Energy bounds for the spin-1 XXZ chain with copper-mean bonds

An infinite chain has spins Sₙ of length 1 (ħ = 1). A bond of type A adds SˣₙSˣₙ₊₁ + SʸₙSʸₙ₊₁ + 2 SᶻₙSᶻₙ₊₁ to H, and one of type B adds 0.25 (SˣₙSˣₙ₊₁ + SʸₙSʸₙ₊₁) + 0.5 SᶻₙSᶻₙ₊₁. The letters are those of the infinite word that A → ABB, B → A generates. Bound the ground-state energy per site, e.

Bounds are rounded outwards (lower ones down, upper ones up). Gaps come from the printed bounds.

The word begins ABBAAABBABBABBAAABBAAABB. The letter counts transform by [[1, 1], [2, 0]], with leading eigenvalue 2, so A and B have frequencies 1/2 and 1/2. Counting longer words in the substituted ones gives theirs likewise. Share each term equally among the windows of three spins that hold it. H is the sum of the windows' operators, so e is at least the mean of their lowest levels.

bonds | frequency | operator | lowest level
AA | 1/4 | 0.5 (Sˣ₁Sˣ₂ + Sʸ₁Sʸ₂) + Sᶻ₁Sᶻ₂ + 0.5 (Sˣ₂Sˣ₃ + Sʸ₂Sʸ₃) + Sᶻ₂Sᶻ₃ | −2.2594
AB | 1/4 | 0.5 (Sˣ₁Sˣ₂ + Sʸ₁Sʸ₂) + Sᶻ₁Sᶻ₂ + 0.125 (Sˣ₂Sˣ₃ + Sʸ₂Sʸ₃) + 0.25 Sᶻ₂Sᶻ₃ | −1.4859
BA | 1/4 | 0.125 (Sˣ₁Sˣ₂ + Sʸ₁Sʸ₂) + 0.25 Sᶻ₁Sᶻ₂ + 0.5 (Sˣ₂Sˣ₃ + Sʸ₂Sʸ₃) + Sᶻ₂Sᶻ₃ | −1.4859
BB | 1/4 | 0.125 (Sˣ₁Sˣ₂ + Sʸ₁Sʸ₂) + 0.25 Sᶻ₁Sᶻ₂ + 0.125 (Sˣ₂Sˣ₃ + Sʸ₂Sʸ₃) + 0.25 Sᶻ₂Sᶻ₃ | −0.5649

So e ≥ −1.4491.

On four spins equal shares give −1.4415. Shares may depend on the word, if they still add up along the chain. These optimized and rounded ones do better:

bonds | frequency | operator | lowest level
AAA | 1/8 | 0.35 (Sˣ₁Sˣ₂ + Sʸ₁Sʸ₂) + 0.2 Sᶻ₁Sᶻ₂ + 0.3 (Sˣ₂Sˣ₃ + Sʸ₂Sʸ₃) + 1.6 Sᶻ₂Sᶻ₃ + 0.35 (Sˣ₃Sˣ₄ + Sʸ₃Sʸ₄) + 0.2 Sᶻ₃Sᶻ₄ | −2.2126
AAB | 1/8 | 0.35 (Sˣ₁Sˣ₂ + Sʸ₁Sʸ₂) + 0.2 Sᶻ₁Sᶻ₂ + 0.65 (Sˣ₂Sˣ₃ + Sʸ₂Sʸ₃) + 1.8 Sᶻ₂Sᶻ₃ + 0.25 (Sˣ₃Sˣ₄ + Sʸ₃Sʸ₄) + 0.5 Sᶻ₃Sᶻ₄ | −2.7837
ABB | 1/4 | 0 | 0
BAA | 1/8 | 0.25 (Sˣ₁Sˣ₂ + Sʸ₁Sʸ₂) + 0.5 Sᶻ₁Sᶻ₂ + 0.65 (Sˣ₂Sˣ₃ + Sʸ₂Sʸ₃) + 1.8 Sᶻ₂Sᶻ₃ + 0.35 (Sˣ₃Sˣ₄ + Sʸ₃Sʸ₄) + 0.2 Sᶻ₃Sᶻ₄ | −2.7837
BAB | 1/8 | 0.25 (Sˣ₁Sˣ₂ + Sʸ₁Sʸ₂) + 0.5 Sᶻ₁Sᶻ₂ + Sˣ₂Sˣ₃ + Sʸ₂Sʸ₃ + 2 Sᶻ₂Sᶻ₃ + 0.25 (Sˣ₃Sˣ₄ + Sʸ₃Sʸ₄) + 0.5 Sᶻ₃Sᶻ₄ | −3.4042
BBA | 1/4 | 0 | 0

So e ≥ −1.3981.

From above, cut the chain into blocks in symmetrized ground states, so that cut bonds average to zero. For example, open blocks have ground energies −2.732 for A, −0.683 for B, −6.762 for AAA, −5.028 for AAB, −3.593 for ABB and −3.404 for BAB. Optimized cuts give e ≤ −1.024 for blocks of up to 2 spins, −1.243 for 4, −1.303 for 6, −1.321 for 8 and −1.335 for 10. With up to six, the main blocks are BAAAB (56.2% of the spins), ABBA (31.2%) and AAA (12.5%), which as rounded add up to 99.9%. After 10 substitutions A and B become blocks of 1365 and 683 spins that tile the chain with the frequencies of A and B. On them, matrix-product states of bond dimension 16 have energies of at most −1887.66 and −943.83, so the mean energy over the mean length gives e ≤ −1.3825.

In the optimized lower bounds below, each window may pass to the next any operator on their common spins, which can beat the shares printed above. A gap is the distance to −1.3825, as a fraction of |e| ≈ 1.3825.

spins | words | equal shares | gap | optimized | gap | time
3 | 4 | −1.4491 | 4.8% | −1.432 | 3.6% | 0.3 s
4 | 6 | −1.4415 | 4.3% | −1.397 | 1.0% | 1 s
5 | 7 | −1.418 | 2.6% | −1.3855 | 0.22% | 13 s

Hence −1.3855 ≤ e ≤ −1.3825. The lower bound comes from the optimized windows of five spins in this table, by a separate certificate that is not printed.